Raising a lower bound one Pauli string at a time: three Si–H σ bonds of silylamine with its Si–H7 bond stretched to 2.20 Å

Silylamine (H₅NSi, SMILES N[SiH3]), with its Si–H7 bond stretched from 1.46 to 2.20 Å. Bond lengths in Å: Si–H5 1.46; Si–H6 1.47. We keep 6 electrons in 6 localized RHF/cc-pVDZ orbitals, and freeze the other 20. Filled in the mean field: 1 = σ(Si–H6), 2 = σ(Si–H5), 3 = σ(Si–H7). Empty: 4 = σ*(Si–H7), 5 = σ*(Si–H6), 6 = σ*(Si–H5).

We keep only the states in which each of the orbital pairs (1, 5), (2, 6) and (3, 4) holds one up and one down electron. Each electron is then a qubit, which is 0 in the first orbital of its pair and 1 in the second. Qubits 1, 2 and 3 are the pairs' up electrons, and 4, 5 and 6 their down electrons. Leaving out states can only raise the energy, so a lower bound for these qubits is not one for the whole active space. In Pauli strings, with rounded coefficients in millihartree and without its constant or any very small terms, H is defined as the average of this sum and its image under the exchange of qubits 1 ↔ 4, 2 ↔ 5 and 3 ↔ 6:
19 X1 − 644 Z1 + 17 X2 − 647 Z2 + 30 X3 − 306 Z3 + 6 X1X2 + 6 X1Z2 + 7 Z1X2 + 13 X1X3 − 2 Y1Y3 + 2 Z1X3 + 109 X1X4 − 20 X1Z4 + 17 Z1Z4 + 15 X1X5 − 3 Z1Z5 + 23 X1X6 − 7 X1Z6 + 13 X2X3 + 2 X2Z3 + 2 Z2X3 + 111 X2X5 − 20 X2Z5 + 17 Z2Z5 + 24 X2X6 − 7 X2Z6 − 2 Z2X6 − 2 Z2Z6 + 118 X3X6 − 32 X3Z6 + 12 Z3Z6

E₀ is the lowest eigenvalue of this H. Its energy is linear in the moments, the expectation values of Pauli strings. As H is real, we can take the state to be real, so that strings with an odd number of Y's have moment zero. We also average the state over the exchange, so that a string and its image have the same moment. Minimizing ⟨H⟩ over all values of the moments that meet a chosen set of necessary conditions is a semidefinite program, and gives a lower bound (the moment or sum-of-squares hierarchy, or bootstrap).

The conditions that we impose are:
- Box bounds: every moment is within ±1.
- The square O†O has ⟨O†O⟩ ≥ 0 for every real combination O of the operators in a chosen basis, so that their moment matrix ⟨A†B⟩ is positive semidefinite. The basis can hold 1 and any string on one or two qubits, times i if it has an odd number of Y's. Products follow from X² = Y² = Z² = 1, XY = iZ, YZ = iX and ZX = iY. A moment enters the program when it first appears in H or in a condition, so a larger basis can bring new unknowns. So we test a candidate on the known part of its matrix, leaving out the operators whose products with it are new moments.

This H is small enough to diagonalize, so we do that first. To make a trial state, we take the main kets of the exact lowest state, and optimize and round their amplitudes. This trial state, which we don't normalize, gives an upper bound. Its kets give the qubits in order, with Z = 1 on 0 and Z = −1 on 1.
ψ = 100|000000⟩ − 18|001001⟩ − 8|100100⟩ − 8|010010⟩ + 2|101101⟩ + 2|011011⟩ + |110110⟩
Its energy is U ≈ −1596.147, and its correlation energy, counted from its first ket, is 40. By the gap we mean U minus the lower bound, and by a gain or loss a rise or fall of the lower bound. We also use E₀ to judge our progress and decide when to stop.

We start with these operators in the basis:
Basis: 1, X1, Z1, X2, Z2, X3, Z3, X4, Z4, X5, Z5, X6, Z6
The bound is then −1928.

At each step we look for single operators or small groups that would rule out the current minimizer, and shortlist them, mainly by cheap estimates that use ψ. We try each candidate by solving again, and keep the one that raises the bound most per operator. Those that we show or work through are picked afterwards: the winner, and a sample that favours large gains and violations. Choices are made before rounding, and ties or very near ties are broken arbitrarily. Gains, losses and computed bounds follow from the rounded gaps, so a very small gain or loss shows as zero. Moments, matrix entries, weights and other diagnostics are each rounded from unrounded values, so they can disagree in the last digits, or show as zero when small. Numbers are computed in floating point unless they are called proved. Proved bounds are rounded outwards, and the windows between them come from the printed numbers, as do percentages. By the minimizer we mean the optimal moments, taken near their analytic centre if they aren't unique.

The dual solution is a certificate: it writes ⟨H⟩ as the bound plus nonnegative terms, such as weighted squares. A term's slack is its value in ψ, so the slacks add up to the gap and show where the bound, or ψ, falls short. In a tight certificate, an operator's square can therefore have a large weight only if the operator nearly annihilates ψ. A certificate's split into squares isn't unique, so squares that we quote in different places can come from different splits. In tables, O combines the new operators, and perhaps some already in the basis, so that its square has a negative average at the minimizer.

Step 1. The gap is 332. We try 32 candidates, and show 6.
Terms with most slack, taking at most one from each block: the square of X2 + X5 + 0.86 X1 + 0.86 X4 + … with weight 31 has 106.
The off-diagonal moments that lower the minimizer's energy most, relative to ψ, are ⟨X2X5⟩ = −1.00 (−0.16 in ψ; coefficient 111 in ⟨H⟩, counting every term with this moment), ⟨X1X4⟩ = −1.00 (−0.16 in ψ; coefficient 109 in ⟨H⟩) and ⟨X3X6⟩ = −0.99 (−0.35 in ψ; coefficient 118 in ⟨H⟩).
add | O | ⟨O†O⟩ | in ψ | gain
iY1 | X1 + 0.7 iY1 − 0.7 X2 | −0.82 | 0.60 | 117
iY3 | X3 − 0.7 X1 + 0.7 iY3 | −0.82 | 0.67 | 108
iZ1Y2 | X2 − 0.7 X3 + 0.7 iZ1Y2 | −0.82 | 0.62 | 110
iX4Y6 | Z4 − Z6 + iX4Y6 | −3.0 | 1.2 | 17
X4Z6, Z4X6 | X4 − X6 − X4Z6 + Z4X6 | −4.0 | 0.15 | 18
iY4X6 | Z4 − Z6 − iY4X6 | −3.0 | 1.2 | 18
We keep iY1. To see why iY1 and X1 go together, note that iY1|000000⟩ = −X1|000000⟩. So this ket of ψ is annihilated by iY1 + X1. Its square averages to 0.026 in ψ, against 1.0 for iY1 alone. The new certificate has iY1 in the square of X1 + 0.98 iY1 − 0.22 Z1 + 0.2 + …, with weight 274.

Step 2. The gap is 215.1. We try 30 candidates, and show 10.
Terms with most slack: the square of X5 + X2 + 0.42 X6 + 0.42 X3 + … with weight 52 has 99.
Off the diagonal, the energy is lowered most by ⟨X2X5⟩ = −1.00 (−0.16 in ψ; coefficient 111 in ⟨H⟩), ⟨X3X6⟩ = −0.99 (−0.35 in ψ; coefficient 118 in ⟨H⟩) and ⟨X2X6⟩ = −1.00 (0.00 in ψ; coefficient 24 in ⟨H⟩).
The minimizer has ⟨X2X5⟩ = −1.00 (−0.16 in ψ; coefficient 111 in ⟨H⟩) and ⟨Z2⟩ = 1.00. For O = X5 + 0.7 X2 − 0.7 Z2X5,
⟨O†O⟩ = 1.98 + 1.4⟨X2X5⟩ − 1.4⟨Z2⟩ = 1.98 − 1.40 − 1.40 = −0.82, against 0.37 in ψ.
Adding Z2X5 would bring in 8 new moments. It gains 102.8.
Other candidates:
add | O | ⟨O†O⟩ | in ψ | gain
iY3 | X3 + iY3 − 0.6 iY1 − 0.6 X2 | −1.7 | 0.85 | 103.2
iY4, iY6 | X6 + iY6 − 0.6 iY4 − 0.6 X5 | −1.7 | 0.85 | 103.2
iZ1Y3 | X3 + iZ1Y3 − 0.6 X1 − 0.6 X2 | −1.7 | 0.87 | 77.8
iY2Z3 | X2 + 0.7 X5 + 0.7 iY2Z3 | −0.82 | 0.46 | 91.3
X2X5 | Z2 − X2X5 − 1.4 | −1.6 | 0.75 | 103.5
iX2Y5 | Z5 + 0.7 iX2Y5 − 0.7 | −0.82 | 0.37 | 102.5
iY2X5 | Z2 + 0.7 iY2X5 − 0.7 | −0.82 | 0.37 | 102.5
iY2Z6 | X2 − 0.7 X3 + 0.7 iY2Z6 | −0.82 | 0.69 | 90.2
iY3X6 | Z3 − 0.7 Z2 + 0.7 iY3X6 | −0.81 | 0.19 | 92.8
We keep X2X5. The new certificate has X2X5 in the square of Z2 + Z5 − 0.35 X2X5 − 0.03 X2 − 0.03 X5 − 2.03, with weight 80, and its cross terms with X2X5 supply 3.1 of the coefficient 17 of ⟨X2⟩ in ⟨H⟩.

Step 3. The gap is 111.6. We try 30 candidates, and show 13.
Terms with most slack: the square of X6 + X3 − 0.15 Z6 + 0.19 + … with weight 60 has 80.
(a) The minimizer has ⟨X3X6⟩ = −0.99 (−0.35 in ψ; coefficient 118 in ⟨H⟩) and ⟨Z3⟩ = 1.00. For O = X6 + 0.7 X3 − 0.7 Z3X6,
⟨O†O⟩ = 1.98 + 1.4⟨X3X6⟩ − 1.4⟨Z3⟩ = 1.98 − 1.39 − 1.40 = −0.81, against 0.18 in ψ.
Adding Z3X6 would bring in 9 new moments. It gains 82.0.
(b) The minimizer has ⟨Y1Y3⟩ = 1 (0.00 in ψ; coefficient −2 in ⟨H⟩). For O = X3 + iY3 − 0.6 iY1 + 0.6 X6,
⟨O†O⟩ = 2.72 − 2⟨Z3⟩ + 1.2⟨X3X6⟩ − 1.2⟨Y1Y3⟩ = 2.72 − 2.00 − 1.19 − 1.20 = −1.67, against 0.43 in ψ.
Adding iY3 gains 101.6.
Gains from other candidates: iY6 → 99.6; iY1Z3 → 2.4; iZ1Y3 → 76.1; iY1Z4 and iY3Z4 → 74.1; X2Z5 → 0.4; X3X6 → 82.6; iX3Y6 → 81.7; X3Z6 → 82.0; iY3X6 → 81.7; iY4Z6 and iZ4Y6 → 76.3; iZ5Y6 → 78.7.
We keep iY3. Note that iY3|000000⟩ = −X3|000000⟩. So this ket of ψ is annihilated by iY3 + X3. Its square averages to 0.13 in ψ, against 1.0 for iY3 alone. The new certificate has iY3 in the square of X3 + 0.9 iY3 + 0.43 X6 + 0.18 + …, with weight 138.

Step 4. The gap is 9.99. We try 29 candidates, and show 9.
Terms with most slack: the square of X3 + 0.9 iY3 + 0.43 X6 + 0.64 + … with weight 66 has 4.8.
Off the diagonal, the energy is lowered most by ⟨X3X6⟩ = −0.42 (−0.35 in ψ; coefficient 118 in ⟨H⟩), ⟨X1X4⟩ = −0.192 (−0.161 in ψ; coefficient 109 in ⟨H⟩) and ⟨X2Z6⟩ = 0.33 (0.00 in ψ; coefficient −7 in ⟨H⟩).
The minimizer has ⟨X2Z6⟩ = 0.33 (0.00 in ψ; coefficient −7 in ⟨H⟩), ⟨X2Z3⟩ = −0.32 (0.00 in ψ; coefficient 2 in ⟨H⟩), ⟨Z2Z5⟩ = 1.00 and ⟨Z3Z6⟩ = 0.63. For O = X2 + 0.8 iY2Z5 + 0.6 Z3 − 0.6 Z6,
⟨O†O⟩ = 2.36 − 1.6⟨Z2Z5⟩ + 1.2⟨X2Z3⟩ − 1.2⟨X2Z6⟩ − 0.72⟨Z3Z6⟩ = 2.36 − 1.60 − 0.38 − 0.40 − 0.45 = −0.47, against 0.040 in ψ.
Adding iY2Z5 would bring in the new moments ⟨Y2Y5⟩, ⟨Y1Y2Z5⟩ and ⟨Y2Y3Z5⟩. It gains 4.22.
Other candidates:
add | O | ⟨O†O⟩ | in ψ | gain
iY2 | X2 + 0.8 iY2 + 0.6 Z3 − 0.6 Z6 | −0.46 | 0.061 | 4.59
X1X2, iY1X2 | X1 + iY1 − X1X2 − iY1X2 | −0.65 | 0.053 | 1.02
X2Z3 | X2 + Z3 − X2Z3 − 1 | −0.95 | 0.25 | 1.73
iZ2Y5 | X5 + 0.8 iZ2Y5 − 0.6 Z3 + 0.6 Z6 | −0.48 | 0.040 | 4.22
X2Z6 | X2 − Z6 − X2Z6 + 1 | −0.90 | 0.25 | 1.77
iZ3Y5 | X5 − Z5 + Z6 + iZ3Y5 | −0.87 | 0.30 | 2.73
X3X6 | Z3 + Z6 − 0.7 X3X6 − 1.9 | −0.63 | 0.051 | 5.07
X5Z6 | X5 + Z6 − X5Z6 − 1 | −0.95 | 0.25 | 1.73
We keep X3X6. The new certificate has X3X6 in the square of Z3 − 0.72 X3 − 0.63 X3X6 − 1.74 + …, with weight 17, and its cross terms with X3X6 supply 38 of the coefficient 118 of ⟨X3X6⟩ in ⟨H⟩.

Step 5. The gap is 4.92. We try 29 candidates, and show 7.
Terms with most slack: the square of X3 + 0.92 iY3 + 0.8 X1 + 0.78 iY1 + … with weight 70 has 2.4.
Off the diagonal, the energy is lowered most by ⟨X1X4⟩ = −0.193 (−0.161 in ψ; coefficient 109 in ⟨H⟩), ⟨X3X6⟩ = −0.363 (−0.350 in ψ; coefficient 118 in ⟨H⟩), ⟨X2X6⟩ = −0.06 (0.00 in ψ; coefficient 24 in ⟨H⟩) and ⟨X2Z6⟩ = 0.20 (0.00 in ψ; coefficient −7 in ⟨H⟩).
The minimizer has ⟨X2Z6⟩ = 0.20 (0.00 in ψ; coefficient −7 in ⟨H⟩), ⟨Z1X2⟩ = −0.17 (0.00 in ψ; coefficient 7 in ⟨H⟩), ⟨Z1Z6⟩ = 0.89 and ⟨Z2Z5⟩ = 1.00. For O = X2 + 0.9 iY2Z5 + 0.7 Z1 − 0.7 Z6,
⟨O†O⟩ = 2.79 − 1.8⟨Z2Z5⟩ + 1.4⟨Z1X2⟩ − 1.4⟨X2Z6⟩ − 0.98⟨Z1Z6⟩ = 2.79 − 1.80 − 0.24 − 0.28 − 0.87 = −0.40, against 0.084 in ψ.
Adding iY2Z5 would bring in the new moments ⟨Y2Y5⟩, ⟨Y1Y2Z5⟩ and ⟨Y2Y3Z5⟩. It gains 2.42.
Other candidates:
add | O | ⟨O†O⟩ | in ψ | gain
iY2 | X2 + 0.8 iY2 − 0.8 X3X6 + 0.5 X2X5 + 0.4 X5 | −0.54 | 0.93 | 2.77
iY1X2 | X1 + iY1 + 0.2 X4 − 0.2 iY1X2 | −0.031 | 0.042 | 1.04
Z1X2 | Z1 + X2 − Z1X2 − 1 | −0.65 | 0.053 | 1.07
iY1X4 | Z1 + 0.2 X2 + 0.2 iY1X4 − 1 | −0.031 | 0.042 | 0.84
iX3Y6 | X3X6 + 0.8 iX3Y6 − 0.6 X2X5 | −0.38 | 0.42 | 0.40
iY3X6 | X3X6 + 0.8 iY3X6 − 0.6 X2X5 | −0.38 | 0.42 | 0.39
We keep iY2. Note that iY2|000000⟩ = −X2|000000⟩. So this ket of ψ is annihilated by iY2 + X2. Its square averages to 0.026 in ψ, against 1.0 for iY2 alone. The new certificate has iY2 in the square of X2 + 0.98 iY2 + 0.17 X5 + 0.07 Z2 + …, with weight 285.

Step 6. The gap is 2.147. We try 29 candidates, and show 8.
(a) The minimizer has ⟨X2X3X5X6⟩ = 0.98 (0.07 in ψ; coefficient 0 in ⟨H⟩) and ⟨Z2⟩ = 0.99. For O = X2X5 + 0.7 iY2X5 − 0.7 X3X6,
⟨O†O⟩ = 1.98 − 1.4⟨Z2⟩ − 1.4⟨X2X3X5X6⟩ = 1.98 − 1.39 − 1.37 = −0.78, against 0.51 in ψ.
Adding iY2X5 would bring in the new moments ⟨Y2Y5⟩, ⟨Y1Y2X5⟩ and ⟨Y2Y3X5⟩. It gains 0.118.
(b) The minimizer has ⟨Z1Z4⟩ = 0.931 (1.00 in ψ), ⟨Z1⟩ = 0.982 and ⟨X1X4⟩ = −0.18. For O = Z1 + Z4 − 0.4 X1X4 − 2,
⟨O†O⟩ = 6.16 + 2⟨Z1Z4⟩ − 8⟨Z1⟩ + 1.6⟨X1X4⟩ = 6.160 + 1.862 − 7.856 − 0.288 = −0.122, against 0.007 in ψ.
Adding X1X4 would bring in 6 new moments. It gains 0.970.
Gains from other candidates: X1Z4 → 0.969; iY1X4 → 0.011; Z1X4 and iZ1Y4 → 0.985; iY2Z3 and Z2X5 → 0.118; iX2Y5 → 0.117; iY2Z6 → 0.103.
We keep X1X4.

With 6 operators added, the bound is −1597.324 and the gap is 1.177. We stop here, because little is left to gain in this way.

Putting every allowed operator into the basis would leave a gap of 0.900.

To see which of the first 5 choices still matter, we take each out of the final basis in turn:
operators | gain when added | loss if removed now
iY1 | 117 | 4.38
X2X5 | 103.5 | 0.891
iY3 | 101.6 | 4.92
X3X6 | 5.07 | 3.26
iY2 | 2.77 | 2.37

A cheaper search takes the candidate with the highest score per operator at each step, without trying the others. Let −v be the lowest eigenvalue that the candidate's block would have at the minimizer, and s the average in ψ of that eigenvector's square. From the same start, each score picks up to 6 operators, and stops sooner if it finds no candidate that fits. These are its picks, and the gap after each:
By the violation v: iX1Y3 → 315; iX2Y5 → 211.4; iY1X4 → 119.6; iY3X6 → 44.4; iY1X3 → 34.0; iY3X5 → 17.49.
By the relative violation v/(v + s): iX3Y6 → 238.2; iY3X6 → 233.0; X3Z6 → 231.8; Z3Z6 → 231.8; iY2X5 → 139.6; iX2Y5 → 138.3.
By their product v²/(v + s): iX1Y3 and iY1X3 → 314; iY3X6 → 222.0; iX3Y6 → 217.8; iY1X4 → 119.2; iX2Y5 → 29.79.
The search above left 1.177 after 6 operators.

The sum-of-squares certificate for the conditions that we chose, rounded to rational numbers and verified in exact arithmetic, proves E₀ ≥ −1597.325. These are some of its main squares:
weight | operator | slack
293 | X2 + 0.99 iY2 + 0.17 X5 − 0.03 Z5 + … | 0.31
292 | X1 + 0.99 iY1 + 0.17 X4 + 0.04 + … | 0.30
137 | X3 + 0.93 iY3 + 0.36 X6 + 0.09 + … | 0.34
10 | Z5 + 0.88 Z2 − 0.29 X2X5 − 1.79 + … | 0.01
9.0 | Z4 + 0.92 Z1 − 0.31 X1X4 − 1.88 + … | 0.01
5.8 | Z6 + 0.95 Z3 − 0.74 X3X6 − 2.01 + … | 0.02
Note that X2|000000⟩ = −iY2|000000⟩. So this ket of ψ is annihilated by X2 + iY2. Its square averages to 0.026 in ψ, against 1.0 for X2 alone.

With the trial state, we have proved −1597.325 ≤ E₀ ≤ −1596.147, a window of 1.178, or 2.9% of ψ's correlation energy. Our earlier diagonalization gave E₀ ≈ −1597.048, so the lower bound is off by 0.277 and the upper by 0.901.